The π population of C4 in [CH₂CHCHCHCHCHO]⁻ from density matrices under an energy cap

C₆H₇O⁻ is the planar all-trans zigzag CH₂–CH–CH–CH–CH–CH–O, numbered 1 to 7 in that order. Its chain bonds lie in the yz plane at ±30° to +y, with the even atoms towards +z, and all its angles are 120°. It has C1–C2 = 1.37, C2–C3 = 1.44, C3–C4 = 1.40, C4–C5 = 1.42, C5–C6 = 1.42, C6–O7 = 1.25 and C–H = 1.09 Å. Ĥ is the Coulomb Hamiltonian of 8 π electrons (44 more are frozen) in 7 orbitals: π₁² π₂² π₃² π₄² of Hartree–Fock (RHF) in cc-pVDZ, and the 3 virtual π combinations closest to the STO-3G space. Its rounded integrals define a finite-basis problem, not the continuum one. Energies are in mEh, with totals counted from E(RHF) = −306.109 Eh. The Fock levels are π₁ −332 (43% on O7), π₂ −282 (28% each on C2 and C3), π₃ −192 (28% on C1), π₄ −55 (32% each on C3 and C5), π₅ 365 (31% on C4), π₆ 497 (29% on C2) and π₇ 585 (26% on C4). Percentages are uncertified weights of orbitals on atoms and, below, of vectors in excitations i → a of the RHF determinant (only the largest are listed).

ψ is the lowest of 490 ¹A′ states (in Cs), and A is the π population of C4, the number of electrons in its atomic orbital. Operators are projected on these states. Atomic orbitals are the valence STO-3G functions, projected on the active orbitals and Löwdin-orthogonalized. Enclose ⟨A⟩ in ψ by semidefinite programs over the 665 elements of the one- and two-electron density matrices, given the electron number N, the spin S and an upper bound U on the energy. Bounds are rounded outwards. Widths are taken from the printed bounds; other table entries, intermediate steps and diagnostics use unrounded values.

The one-electron matrix of A has the rounded eigenvalues 0 (×6), 1. Filling the unrounded ones from either end with 4 pairs gives A₋ = 0 ≤ A ≤ A₊ = 2. Shell by shell, RHF gives 2×0.0640 (π₁) + 2×0.1383 (π₂) + 2×0.2208 (π₃) + 2×0.0097 (π₄) ≈ 0.865. Every state has ⟨O†O⟩ ≥ 0 for O ~ aa (D), a†a† (Q) and a†a (G), and ⟨O†O + OO†⟩ ≥ 0 for aaa (T1). For O ~ a†a that keep its spin and spatial symmetry, the eigenstate ψ also obeys 21 Brillouin equations ⟨[Ĥ, O]⟩ = 0 (B) and, being the lowest, stability, ⟨[O†, [Ĥ, O]]⟩ ≥ 0 (St). So ⟨A⟩ lies between the extremes of A over all density matrices that pass these tests and have ⟨Ĥ⟩ ≤ U; no gap is needed. With U = −59.64, from full CI, verified dual solutions give these intervals, whose widths are in units of 0.0519, the distance from RHF's 0.8655 to the uncertified true 0.9174:
conditions | largest block | seconds | energy ≥ | ⟨A⟩ | width
D and occupations ≤ 2 | 28 | 0.90 | −2776 | [A₋, A₊] | 39
DQ | 28 | 1.6 | −332 | [0.43, A₊] | 30
DQG | 49 | 4.2 | −71 | [0.74, 1.12] | 7.3
DQG + B | 49 | 4.0 | −71 | [0.87, 1.00] | 2.5
DQG + T1 | 112 | 12 | −61.4 | [0.84, 1.00] | 3.1
DQG + T1 + B | 112 | 12 | −61.4 | [0.896, 0.946] | 0.96

B removes 66% of the DQG width. It cannot raise the energy bound, since the relaxed set is closed under orbital rotations. T1 takes the distance from that bound to U from 11.36 to 1.76, for which a square-root law predicts a width of 0.38×√(1.76/11.36) ≈ 0.15; it is 0.16. Keeping occupations between 0 and 2, DQG + B gives [0.86, 1.03] without D, [0.83, 1.09] without Q and [0.62, 1.89] without G.

On states of this N and S, with the squares O†O sorted by O's spin, the DQG certificates read, with rounded multipliers, A − 0.74 ⪰ 0.00880(U − Ĥ) + squares, whose mean in ψ includes 34% from singlet Q, 30% from singlet G and 22% from triplet G; and 1.12 − A ⪰ 0.00870(U − Ĥ) + squares, whose mean in ψ includes 41% from singlet Q, 27% from singlet G and 16% from triplet G. DQG's extreme one-electron density matrices (uncertified) differ most in:
element | of A | at the minimum | in ψ | at the maximum
π₃–π₅ | 0.261 | −0.056 | 0.050 | 0.176
π₃–π₇ | 0.239 | −0.072 | 0.001 | 0.082
π₂–π₅ | 0.206 | −0.065 | 0.022 | 0.089
π₂–π₇ | 0.189 | −0.043 | 0.005 | 0.059
The minimum has |⟨[Ĥ, O]⟩| = 110 for the rotation of π₃ into π₅, and a violated doublet T1 condition, led by a(π₄) a(π₅) a(π₆). The maximum has |⟨[Ĥ, O]⟩| = 110 for the rotation of π₃ into π₅, and a violated doublet T1 condition, led by a(π₄) a(π₄) a(π₆).

Looser caps give these intervals, beside the extremes over genuine states under the same cap:
cap U | all ¹A′ states (uncertified) | DQG | DQG + B | DQG + B + St
none | – | [A₋, A₊] | [0.00, A₊] | [0.40, 1.68]
0 (RHF) | [0.48, 1.36] | [0.45, 1.41] | [0.78, 1.16] | [0.79, 1.16]
−56.7 (CISD) | [0.82, 1.02] | [0.71, 1.14] | [0.86, 1.01] | [0.86, 1.01]
−59.64 (full CI) | [0.912, 0.923] | [0.74, 1.12] | [0.87, 1.00] | [0.87, 1.00]

Under the RHF and CISD caps, DQG + B gives a narrower interval than perfect knowledge of which density matrices belong to states would. With no cap, B and St leave 64% of DQG's interval, and B alone 100%. The RHF value, 0.8655, is first excluded by DQG + B, and DQG + T1 + B proves that correlation in this space raises ⟨A⟩ by 0.030 to 0.081.